Two qubits with XY exchange, and one mode with transverse coupling

With Pauli matrices X, Y, Z and an untruncated oscillator a, in units of a's quantum,
H = 0.5(X₁X₂ + Y₁Y₂) + a†a + (0.6X₁ + 0.3X₂)(a + a†).
Bound the ground energy E from below, by sums of squares and by constraints on the ground state's moments.

Bounds are rounded outwards (lower ones down, upper ones up). Gaps and percentages come from the printed numbers, unless stated otherwise.

H is real and commutes with X₁X₂ and Y₁Y₂(−1)^(a†a). A Ritz state with up to 6 quanta gives E ≤ −1.04603524, which is S ≈ 0.0460 below the uncoupled level at −1.000. Dropping the square A†A with A = 0.6X₁ + 0.3X₂ + a leaves −0.45 + 0.14X₁X₂ + 0.5Y₁Y₂, so E ≥ −1.0900, a gap of 0.96 S.

Any other squares A†A may be dropped too, if what remains acts on the qubits alone. Letting A combine a, a† and qubit operators of the same symmetry gives −1.0472, closing 97% of that gap. Further terms in A, the best pair first, with the runners-up in brackets:
Y₁Y₂a and Y₁Y₂a†: −1.046060, 99.9% closed (in their place, the pair with Z₁Z₂a would reach about −1.046060 and that with X₁X₂a −1.047113).

Pruned and rounded, such a certificate is H = R + Σ Qᵢⱼvᵢ†vⱼ, with Q positive semidefinite and given by its lower triangle:
v = (X₁, iY₁Z₂, iZ₁Y₂, a, a†, Y₁Y₂a),
Q = [0.248; −0.036, 0.156; 0.214, 0.171, 0.465; 0.038, −0.016, −0.004, 0.164; 0.071, −0.016, 0.055, 0, 0.022; −0.059, −0.3, −0.491, 0, 0, 0.814].
Expanding reproduces H's terms with oscillators, here up to adjoints:
X₁a: 0.038 + 0.071 + 0.491 = 0.6
X₂a: 0.3
a†a: 0.164 + 0.022 + 0.814 = 1
iY₁Z₂a: 0.016 − 0.016 = 0
iZ₁Y₂a: −0.059 + 0.004 + 0.055 = 0
What remains is R = −0.891 + 0.158X₁X₂ + 0.072(Y₁Y₂ − Z₁Z₂), whose lowest eigenvalue gives E ≥ −1.049. This short version closes 93% of the first gap.

Allowing every A that is linear in the oscillator is the same as minimizing ⟨H⟩ over moments of degree 2 with all ⟨A†A⟩ ≥ 0, and gives −1.046060. An eigenstate also has ⟨[H, O]⟩ = 0, which that optimum violates. Of the most violated cases, these four gain most, with shares from unrounded bounds:
[H, X₂a] = −0.3 − 0.6X₁X₂ − X₂a − iY₁Z₂a has the mean −3.2e-4. Imposed alone, it closes under 1% of what is left.
[H, X₁a] = −0.6 − 0.3X₁X₂ − X₁a − iZ₁Y₂a has the mean 3.2e-4. Imposed alone, it closes under 1% of what is left.
[H, iZ₁Y₂a] = 0.6Y₁Y₂ − 0.3Z₁Z₂ − X₁a − iZ₁Y₂a + 1.2(Y₁Y₂a² + Y₁Y₂a†a) − 0.6(Z₁Z₂a² + Z₁Z₂a†a) has the mean −3.2e-4. Imposed alone, it closes under 1% of what is left.
[H, iY₁Z₂a] = 0.3Y₁Y₂ − 0.6Z₁Z₂ − X₂a − iY₁Z₂a + 0.6(Y₁Y₂a² + Y₁Y₂a†a) − 1.2(Z₁Z₂a² + Z₁Z₂a†a) has the mean 3.2e-4. Imposed alone, it closes under 1% of what is left.
A ground state has ⟨O†[H, O]⟩ ≥ 0 as well, since O cannot lower its energy. One case limits the fourth moment:
O = a²: ⟨1.2X₁a†²a + 0.6X₂a†²a + 2a†²a²⟩ ≤ 0.

In the table O runs over the products whose commutator fits the degree, and ⟨Oᵢ†[H, Oⱼ]⟩ is a positive matrix.
constraints | moments | lower bound | gap/S | time
degree 2: squares | 15 | −1.046060 | 5.4e-4 | 10 ms
and [H, O] | 15 | −1.046054 | 4.1e-4 | 10 ms
and O†[H, O] | 15 | −1.046054 | 4.1e-4 | 40 ms
degree 4: squares alone | 35 | −1.046060 | 5.4e-4 | 40 ms
and O†[H, O] for O = a² | 35 | −1.04603526 | 4.3e-7 | 30 ms
and [H, O] | 35 | −1.04603526 | 4.3e-7 | 20 ms
and O†[H, O] | 35 | −1.04603525* | 2.2e-7 | 50 ms
*Proved, but the solver was too inaccurate to tell whether these constraints give more.
Squares of degree 4 alone gain nothing, as their quartic terms cannot cancel. The solver's residuals are bounded with the ground state's ‖aᵏψ‖ ≤ 0.9ᵏ, which follows from taking those powers for O. Maximizing ⟨H⟩ under the last row's constraints gives E ≤ −1.0460352 with no trial state.

With ⟨H⟩ held below the Ritz bound, the sixth row encloses these moments of the equal mixture of ground states:
moment | first row's optimum (uncertified) | proved
⟨X₁X₂⟩ | −1.000 | [−1.0000, −0.9999]
⟨Y₁Y₂⟩ | −0.954 | [−0.9541, −0.9539]
⟨X₁a⟩ | −0.157 | [−0.1570, −0.1569]
⟨X₂a⟩ | 0.157 | [0.1569, 0.1570]
⟨a²⟩ | 0.047 | [0.0470, 0.0471]
⟨a†a⟩ | 0.025 | [0.0251, 0.0252]